Ground-state phase diagram of the Ising model on the Kekulé-distorted honeycomb lattice

The infinite Kekulé-distorted honeycomb lattice has sites (0,−2), (2,−2), (−2,0), (2,0), (−2,2), (0,2), repeated with periods (7,0) and (0,7), with metric R² = x² + xy + y². Each site has a spin σ = ±1, and H = Σ J σᵢσⱼ, counting each pair once, with couplings labelled by symmetry class.

class | R² | example | pairs per site
1 | 4 | (2,0) to (0,2) | 1
2 | 9 | (2,0) to (5,0) | 1/2
3 | 12 | (−2,0) to (0,2) | 1

Bound the ground-state energy per site, E₀, for all real J₁, J₂ and J₃.

With spatial averages C = ⟨σᵢσⱼ⟩, the energy per site is E = J₁C₁ + (1/2)J₂C₂ + J₃C₃. An inequality that holds in every state of a small cluster can be averaged over all the cluster's symmetry images. That makes it a linear constraint on these moments in any configuration, periodic or not. Below, a, b, c, … are the values on a cluster's sites, in order, and brackets give the classes of their pairs.

On the triangle a (2,0), b (−2,2), c (0,2) [ac, bc in class 1; ab in 3], ⟨(a+b−c)²⟩ = 3 − 4C₁ + 2C₃ ≥ 1, as the sum is odd, so L₁ = 1 − 2C₁ + C₃ ≥ 0.
On the equilateral triangle a (2,−2), b (−2,0), c (0,2) [all pairs in class 3], (a+b+c)² ≥ 1 gives L₂ = 1 + 3C₃ ≥ 0.
On the sites of L₁, (a+b+c)² ≥ 1 gives L₃ = 1 + 2C₁ + C₃ ≥ 0.
On a (5,2), b (5,0), c (2,0), d (0,2), e (0,5), f (2,5) [ab, cd, ef in 1; bc, de, fa in 2], one of a = b, b ≠ c, c = d, d ≠ e, e = f, f ≠ a must fail. Their failure rates obey 3(1 − C₁)/2 + 3(1 + C₂)/2 ≥ 1, or L₄ = 4 − 3C₁ + 3C₂ ≥ 0.
On a (5,2), b (2,5), c (0,5), d (0,2), e (2,0), f (5,0) [bc, de, fa in 1; ab, cd, ef in 2], one of a = b, b ≠ c, c = d, d ≠ e, e = f, f ≠ a must fail. Their failure rates obey 3(1 − C₂)/2 + 3(1 + C₁)/2 ≥ 1, or L₅ = 4 + 3C₁ − 3C₂ ≥ 0.

These, with the obvious 1 + C₂ ≥ 0, 1 − C₂ ≥ 0 and 1 − C₃ ≥ 0, enclose a polytope with 10 vertices. As E is linear, its least value at a vertex bounds E₀ from below.

vertex | k with Lₖ = 0 | C₁ | C₂ | C₃ | E
I | 1 | 1 | 1 | 1 | (2J₁ + J₂ + 2J₃)/2
II | 1, 2, 4 | 1/3 | −1 | −1/3 | (2J₁ − 3J₂ − 2J₃)/6
III | 2, 3, 5 | −1/3 | 1 | −1/3 | (3J₂ − 2J₁ − 2J₃)/6
IV | 3 | −1 | −1 | 1 | (2J₃ − 2J₁ − J₂)/2
V | 1, 4 | 1 | −1/3 | 1 | (6J₁ − J₂ + 6J₃)/6
VI | 1, 2 | 1/3 | 1 | −1/3 | (2J₁ + 3J₂ − 2J₃)/6
VII | 2, 3 | −1/3 | −1 | −1/3 | (−2J₁ − 3J₂ − 2J₃)/6
VIII | 3, 5 | −1 | 1/3 | 1 | (J₂ + 6J₃ − 6J₁)/6
IX | 4 | 1/3 | −1 | 1 | (2J₁ − 3J₂ + 6J₃)/6
X | 5 | −1/3 | 1 | 1 | (3J₂ + 6J₃ − 2J₁)/6

Periodic structures realize these:
I: σ = +1 everywhere.
II: σ = −1 only where 2x + y ≡ 2, 4 mod 7 (6-site cell).
III: σ = +1 only where x ≡ 0 mod 7 (6-site cell).
IV: σ = −1 only where x − y ≡ 2, 3 mod 7 (6-site cell).
V: σ = −1 only where y ≡ 0 mod 2 (12-site cell).
VI: σ = −1 only where y ≡ 2, 5 mod 14 (12-site cell).
VII: σ = −1 only where 2x − y ≡ 1, 2, 3, 10, 12, 13 mod 14 (12-site cell).
VIII: σ = −1 only where 2x + y ≡ 2, 5, 10, 11 mod 14 (12-site cell).
IX: σ = −1 only where x − y ≡ 2, 3, 4, 9, 17, 19 mod 21 (18-site cell).
X: σ = +1 only where x − y ≡ 0 mod 3 (18-site cell).

As all 10 are realized, the bound is always exact. A realized vertex is a ground state wherever no adjacent vertex (in brackets) is lower, for example:
IV: J₁ ≥ 2J₃ (VII), J₂ ≥ 0 (VIII), J₁ ≥ 0 (IX).
V: J₂ ≥ 0 (I), 2J₁ + J₂ + 4J₃ ≤ 0 (II), 2J₁ + J₂ ≤ 0 (IX).
VI: J₁ + 2J₃ ≥ 0 (I), J₂ ≤ 0 (II), J₁ ≤ 0 (III).
VII: J₁ ≥ 0 (II), J₂ ≥ 0 (III), 2J₃ ≥ J₁ (IV).
VIII: 2J₁ + J₂ ≥ 4J₃ (III), J₂ ≤ 0 (IV), 2J₁ + J₂ ≥ 0 (X).
IX: J₃ ≤ 0 (II), J₁ ≤ 0 (IV), 2J₁ + J₂ ≥ 0 (V).
X: J₁ ≥ 0 (I), J₃ ≤ 0 (III), 2J₁ + J₂ ≤ 0 (VIII).

The last table starts from the box in which each moment has its own range, and admits the Lₖ by cluster size. It counts the region's vertices and those that a structure realizes. The searches whose results were kept took 0.3 s.

inequalities | vertices | realized | relative volume
none | 8 | 2 | 2.38
up to 3 sites | 8 | 6 | 1.06
up to 6 sites | 10 | 10 | 1.00